Is SiS₂ linear or bent?

Let ρ be the departure of the S–Si–S angle of SiS₂ from 180°, in radians, and model the bend as motion in a whole plane with radius ρ. In cm⁻¹,

H = −0.92∇² + V, V = 9208ρ² + 558ρ⁴.

V was fitted to CCSD(T)/def2-TZVPP energies along a relaxed scan to ρ = 0.8 (rms error 1 cm⁻¹), and K = 0.92 comes from the mass-weighted length of that path's inner part; the rounded numbers define H. Its levels E(n, ℓ) have n radial nodes and angular momentum ℓ. Bound γ = 1 − 4[E(0,1) − E(0,0)]/[E(1,0) − E(0,0)], which is −1 for a harmonic linear molecule and +1 for a rigidly bent one. All claims are about this model, not about experiment.

Bounds, including derived ones, are rounded outwards (lower ones down, upper ones up). Slacks come from the printed numbers.

V is lowest at 180°, with harmonic quantum 2√(0.92·9208) = 184.1. Put t = ρ². The uncertainty relation in sector ℓ is ⟨−∇²⟩⟨t⟩ ≥ (ℓ + 1)², so a line under V(t) gives a bound. V exceeds its tangent at t = b by 558(t − b)². For ℓ = 0, b = 0.01 gives −0.0558 + 2√(0.92·9219.16), so E(0,0) ≥ 184.135. For ℓ = 1, b = 0.02 gives −0.223 + 4√(0.92·9230.32), so E(0,1) ≥ 368.38. For ℓ = 2, b = 0.03 gives −0.502 + 6√(0.92·9241.48), so E(0,2) ≥ 552.74.

From above, the radial function ρ^p exp(−kt) has ⟨tʲ⟩ = (p + 1)…(p + j)/(2k)ʲ and kinetic energy 2Kk(1 + ℓ²/p), or 2Kk at ℓ = 0. For ℓ = 0, p = 0 and k = 50.1 give kinetic energy 92.18400 and ⟨V⟩ = 91.89621 + 0.11115, so E(0,0) ≤ 184.1914. For ℓ = 1, p = 1 and k = 50.1 give kinetic energy 184.36800 and ⟨V⟩ = 183.79242 + 0.33346, so E(0,1) ≤ 368.4939. For ℓ = 2, p = 2 and k = 50.1 give kinetic energy 276.55200 and ⟨V⟩ = 275.68862 + 0.66693, so E(0,2) ≤ 552.9076.

Barta's bound, the least local energy Hψ/ψ of a nodeless radial function, can follow the shape of V. The function exp(−50.8314t)(1 + 1.95t)^0.4 has local energy

(184.189 + 718.607t + 666.383t² + 1033.55t³ + 2121.8t⁴)/(1 + 1.95t)²,

which dips to 184.18915 at t = 0 and 184.18914 at t = 0.016. The table gives its minimum, checked by Sturm's theorem, and each bound's slack, which is its distance to the opposite bound in the last row of the final table, relative to the zero-point energy 184.2.

ℓ | Barta's function | bound | slack | slack of the tangent | slack from above
0 | exp(−50.8314t)(1 + 1.95t)^0.4 | 184.1891 | 0.0012% | 0.031% | 3.8×10⁻⁵%
1 | ρ exp(−51.4705t)(1 + 1.08t)^1.3 | 368.4894 | 0.0024% | 0.062% | 4.9×10⁻⁵%
2 | ρ² exp(−51.5965t)(1 + 1.01t)^1.5 | 552.8995 | 0.0042% | 0.091% | 0.00019%

E(1,0) has a node, so Barta's bound does not reach it. Write V = −1.031742 + 9255.988ρ² + 558(ρ² − 0.043)², and replace the square of R = ρ² − 0.043 by RPR ≤ R², where P projects on N states of the oscillator in front, as Bazley and Fox do. That lowers every level and leaves a finite matrix. With Ritz values from above, in N + 1 states:

N | E(0,0) | E(0,1) | E(0,2) | E(1,0) | γ | time
1 | [184.135, 184.192] | [368.38, 368.50] | [552.74, 552.91] | [552.70, 553.02] | [−1.0013, −0.9972] | 10 ms
2 | [184.19133, 184.19134] | [368.49381, 368.49382] | [552.90725, 552.90726] | [552.79, 553.02] | [−1.0001, −0.9987] | 10 ms
3 | [184.19133, 184.19134] | [368.49381, 368.49382] | [552.90725, 552.90726] | [553.01830, 553.01831] | [−0.998797, −0.998795] | 10 ms

So in this model SiS₂ is close to the linear limit. E(1,0) − E(0,2), which is zero for an oscillator, lies in [0.11104, 0.11106]; first order in 558ρ⁴ gives 2·558·0.92/9208 = 0.112.

Gaps and ratios use the printed bounds unless stated. Intermediate decimals and uncertified values are each rounded from full precision. The verdict uses the row N = 3.